Ground-state positivity for a compass model on a graph of six sites and six bonds

Each site has a spin ½ with Pauli matrices X, Y, Z, and a string is a product of these. Without a trial state, bound ⟨O⟩ from below in every ground state, for
  (a) H = 3Y₁Y₂ + Z₁Z₃ + X₂X₄ + 3X₃X₅ + Z₄Z₅ + 3Y₄Y₆
    O = −X₃X₅
  (b) H = −Y₁Y₂ − 2Z₁Z₃ − 2X₂X₄ − X₃X₅ − 2Z₄Z₅ − 2Y₄Y₆
    O = Y₄Y₆
  (c) H = Z₁Z₂ + 2X₁X₃ + X₂X₄ − Y₃Y₅ − Z₄Z₅ + 2Y₄Y₆
    O = Z₄Z₅
  (d) H = −3X₁X₂ − 3Z₁Z₃ − 3Y₂Y₄ − 3X₃X₅ − 3Z₄Z₅ − 2X₄X₆
    O = Y₂Y₄

Lower bounds are rounded down. Percentages come from the rounded numbers as printed.

(a) No operator A can lower a ground state's energy E₀, so ⟨A†[H, A]⟩ = ⟨A†(H − E₀)A⟩ ≥ 0. Write Re for the Hermitian part. Squares have nonnegative means in any state. Take
  A₁ = 9Z₃ + 7iY₃X₅
    [H, A₁] = 14Z₁X₃X₅ − 54iY₃X₅ − 42Z₃ − 14Y₃Z₄Y₅
    Re(A₁†[H, A₁]) = −756 − 98Z₁Z₃ − 780X₃X₅ − 98Z₄Z₅
  A₂ = 6 + 7X₃X₅ − 2iZ₁Y₃X₅ − 2iX₃Z₄Y₅
    A₂†A₂ = 93 + 84X₃X₅ + 28Z₁Z₃ + 28Z₄Z₅ + 8Z₁Z₃Z₄Z₅
Let W = 2Re(A₁†[H, A₁]) + 7A₂†A₂, and compare it with O term by term:
operator | coefficient in W | in 972·O
X₃X₅ | 2·(−780) + 7·84 = −972 | −972
Z₁Z₃ | 2·(−98) + 7·28 = 0 | 0
Z₄Z₅ | 2·(−98) + 7·28 = 0 | 0
Z₁Z₃Z₄Z₅ | 7·8 = 56 | 0
1 | 2·(−756) + 7·93 = −861 | 0
So 972·O = W + 861 − 56Z₁Z₃Z₄Z₅. As ⟨W⟩ ≥ 0 and no string's mean exceeds 1 in size, ⟨O⟩ ≥ (861 − 56)/972 = 805/972 ≥ 0.8281.

Numerically (uncertified) the least mean is 0.972, of which the bound proves 85%.

(b) Take
  A₁ = 7Z₆ + 4iY₄X₆
    [H, A₁] = 16X₂Z₄X₆ − 16X₄Z₅X₆ − 28iY₄X₆ − 16Z₆
    Re(A₁†[H, A₁]) = −224 + 64X₂X₄ + 64Z₄Z₅ + 260Y₄Y₆
  A₂ = 5 − 8Y₄Y₆ − 4iX₂Z₄Y₆ + 4iX₄Z₅Y₆
    A₂†A₂ = 121 − 80Y₄Y₆ − 64X₂X₄ − 64Z₄Z₅
Let W = Re(A₁†[H, A₁]) + A₂†A₂:
operator | in W | in 180·O
Y₄Y₆ | 260 − 80 = 180 | 180
X₂X₄ | 64 − 64 = 0 | 0
Z₄Z₅ | 64 − 64 = 0 | 0
1 | −224 + 121 = −103 | 0
So 180·O = W + 103. As ⟨W⟩ ≥ 0, ⟨O⟩ ≥ 103/180 ≥ 0.5722.

Numerically the least mean is 0.667, of which the bound proves 86%.

(c) Take
  A₁ = 7Y₅ − 2iZ₄X₅
    [H, A₁] = −4X₂Y₄X₅ + 4Y₃Z₄Z₅ + 14iZ₄X₅ − 4Y₅ + 8X₄X₅Y₆
    Re(A₁†[H, A₁]) = −56 − 8X₂X₄ + 8Y₃Y₅ + 106Z₄Z₅ − 16Y₄Y₆
  A₂ = 4Z₄Z₅ + X₂X₄ + 2Y₄Y₆ + 2iX₂Y₄Z₅ − 4iX₄Z₅Y₆
    A₂†A₂ = 41 + 16X₂X₄ + 32Y₄Y₆ − 20Z₄Z₅
Let W = 2Re(A₁†[H, A₁]) + A₂†A₂:
operator | in W | in 192·O
Z₄Z₅ | 2·106 − 20 = 192 | 192
X₂X₄ | 2·(−8) + 16 = 0 | 0
Y₃Y₅ | 2·8 = 16 | 0
Y₄Y₆ | 2·(−16) + 32 = 0 | 0
1 | 2·(−56) + 41 = −71 | 0
So 192·O = W + 71 − 16Y₃Y₅. Thus ⟨O⟩ ≥ (71 − 16)/192 = 55/192 ≥ 0.2864.

Numerically the least mean is 0.339, of which the bound proves 84%.

(d) Take
  A₁ = 5X₂ − 2iZ₂Y₄
    [H, A₁] = 12X₁Y₂Y₄ + 30iZ₂Y₄ − 12X₂ + 12Z₂X₄Z₅ − 8Z₂Z₄X₆
    Re(A₁†[H, A₁]) = −120 + 24X₁X₂ + 174Y₂Y₄ + 24Z₄Z₅ + 16X₄X₆
  A₂ = 7Z₂ + 3iX₂Y₄ − 5Z₂Z₄Z₅ − 3Z₂X₄X₆
    A₂†A₂ = 92 − 42Y₂Y₄ − 70Z₄Z₅ − 42X₄X₆
Let W = 3Re(A₁†[H, A₁]) + A₂†A₂:
operator | in W | in 480·O
Y₂Y₄ | 3·174 − 42 = 480 | 480
X₁X₂ | 3·24 = 72 | 0
Z₄Z₅ | 3·24 − 70 = 2 | 0
X₄X₆ | 3·16 − 42 = 6 | 0
1 | 3·(−120) + 92 = −268 | 0
So 480·O = W + 268 − 72X₁X₂ − 2Z₄Z₅ − 6X₄X₆. Thus ⟨O⟩ ≥ (268 − 72 − 2 − 6)/480 = 47/120 ≥ 0.3916.

Numerically the least mean is 0.490, of which the bound proves 80%.